Confining the equilibrium size of ¹A₁ in two electrons on charges 1/2, 1/2, 1/2, 1/2 and 1/3 (centred tetrahedron)

Two electrons move in the continuum around fixed point charges: X(2), X(3), X(4) and X(5) form a regular tetrahedron, at a distance R from X(1) at its centre. In atomic units Ĥ = h₁ + h₂ + 1/r₁₂ + C/R, with h = −∇²/2 − (1/2)/r_X(1) − (1/2)/r_X(2) − (1/2)/r_X(3) − (1/2)/r_X(4) − (1/3)/r_X(5). Here C/R is the centres' exact repulsion, so C is (1/6)/1 + 3·(1/4)/1 + 3·(1/6)/1.633 + 3·(1/4)/1.633 ≈ 1.682. The point group is C3v, with X(1) at (0, 0, 0.07)R, X(2) at (0.47, 0.82, −0.26)R and X(5) at (0, 0, 1.07)R and the others placed by symmetry. E(R) is the lowest level in ¹A₁ (totally symmetric). Where is its minimum, with the shape held fixed?

Bounds are rounded outwards (lower ones down, upper ones up), C is rounded down in the bound for small R, and each chord's constant term comes from its rounded slope. Gaps and percentages come from the printed numbers, and the gaps are rounded up.

At each size, h is replaced by certified lower bounds on its levels, and 1/r₁₂ by the smaller (Q r₁₂ Q)⁻¹ on a set Q of orbital pairs. That is Bazley's lower bound on E, and it also gives a ρ below the next level. A normalized ψ of K correlated Gaussians gives the upper bound λ, with residual r = (Ĥ − λ)ψ. For a shift c that makes Ĥ + c positive, (Ĥ − E)(Ĥ − ρ)/(Ĥ + c) ≥ 0. This weighted form of Temple's inequality puts E within the gap μ(ρ + c)/(ρ − λ) of λ, for a certified μ ≥ ⟨r|(Ĥ + c)⁻¹|r⟩, rounded up far enough to cover the rounding of λ. An uncertified scan with a small basis locates the well and guides the choice of sizes. At R = 1.7, where ρ = −0.251 and c = 1.901:

K | λ | weighted gap
8 | −0.5915 | 0.00535·1.65/0.3405 ≤ 0.0260
16 | −0.59320 | 0.00112·1.65/0.34220 ≤ 0.00541
32 | −0.593573 | 0.000186·1.65/0.342573 ≤ 0.000896
64 | −0.593635 | 2.11×10⁻⁵·1.65/0.342635 ≤ 0.000102
128 | −0.5936419 | 2.66×10⁻⁶·1.65/0.3426419 ≤ 0.0000129

The well's lowest upper bound is U = −0.5936419, at R = 1.7. Other sizes, each with its own c, can do with fewer Gaussians where they lie well above that:

R | Bazley | ρ | K | λ | weighted gap | best lower bound L | seconds
0.9 | −0.4246 | 0.164 | 16 | −0.40079 | 0.00114·2.995/0.56479 ≤ 0.00605 | −0.40684 | 13
1.45 | −0.6002 | −0.191 | 32 | −0.585029 | 0.000166·1.839/0.394029 ≤ 0.000775 | −0.585804 | 14
1.64 | −0.6055 | −0.239 | 128 | −0.5932984 | 2.35×10⁻⁶·1.686/0.3542984 ≤ 0.0000112 | −0.5933096 | 79
1.68 | −0.6055 | −0.247 | 128 | −0.5936216 | 2.63×10⁻⁶·1.662/0.3466216 ≤ 0.0000127 | −0.5936343 | 83
1.7 | −0.6045 | −0.251 | 128 | −0.5936419 | 2.66×10⁻⁶·1.65/0.3426419 ≤ 0.0000129 | −0.5936548 | 79
1.71 | −0.6046 | −0.253 | 128 | −0.5936191 | 2.42×10⁻⁶·1.634/0.3406191 ≤ 0.0000117 | −0.5936308 | 73
1.76 | −0.6037 | −0.261 | 128 | −0.5931996 | 2.75×10⁻⁶·1.614/0.3321996 ≤ 0.0000134 | −0.5932130 | 72
2.05 | −0.5920 | −0.297 | 32 | −0.58342 | 0.000220·1.433/0.28642 ≤ 0.00111 | −0.58453 | 15
4 | −0.4660 | −0.346 | 8 | −0.4600 | 0.00558·0.814/0.1140 ≤ 0.0399 | −0.4660 | 11
8.5 | −0.3256 | −0.313 | 8 | −0.3213 | 0.00552·0.77/0.0083 ≤ 0.5121 | −0.3256 | 9.8
18 | −0.2770 | −0.271 | 8 | −0.2690 | no bound | −0.2770 | 9.9

Scaling lengths by R turns R²Ĥ into a kinetic energy plus R times a fixed potential, so R²E is concave and lies above its chords. Between sizes a and b, R²(E − U) is therefore at least its own chord less |U|(R − a)(b − R). Give each size with L > U the reach w = R√((L − U)/|U|), rounded down. By Cauchy–Schwarz, E stays above U between two sizes whose reaches add up to more than the step between them:

R | L − U | w | w + next w, against the step
0.9 | 0.1868019 | 0.504 | 0.67 > 0.55
1.45 | 0.0078379 | 0.166 | 0.2048 > 0.19
1.64 | 0.0003323 | 0.0388 | 0.04481 > 0.04
1.68 | 0.0000076 | 0.00601 | —
1.7 | −0.0000129 | no reach | —
1.71 | 0.0000111 | 0.00739 | 0.05469 > 0.05
1.76 | 0.0004289 | 0.0473 | 0.3003 > 0.29
2.05 | 0.0091119 | 0.253 | 2.103 > 1.95
4 | 0.1276419 | 1.85 | 7.56 > 4.5
8.5 | 0.2680419 | 5.71 | 18.81 > 9.5
18 | 0.3166419 | 13.1 | —

For small R, uniting the centres and dropping the electrons' repulsion (1s², charge 7/3) gives E ≥ −49/9 + 1.6821/R, which is at least 0.16 up to R = 0.3. Its reach there is 0.338, and 0.842 > 0.6 joins it to R = 0.9. For large R, the lowest level of h is above −0.2269 at R = 18 and never falls on stretching (Lieb and Simon), so from there on E ≥ −0.4538 > U. Over all R, then, E is lowest between R = 1.68 and 1.71 (±0.88%). The chords there, rounded down to R²E ≥ 1.7003961 − 2.0094462R and 1.7138242 − 2.0173451R, keep E above −0.593667 and −0.593655, so that minimum is in [−0.593667, −0.5936419]. The minimum is between 0.3436419 and 0.343667 below separated centres with one 1s electron on a charge 1/2 and one 1s electron on another charge 1/2 (−1/8 − 1/8 = −0.25), a depth known to ±0.0037%. Other ways of breaking up, or of changing shape, may lie lower. Bazley's bounds alone first exceed U at R = 0.9 and 2.05, going outwards.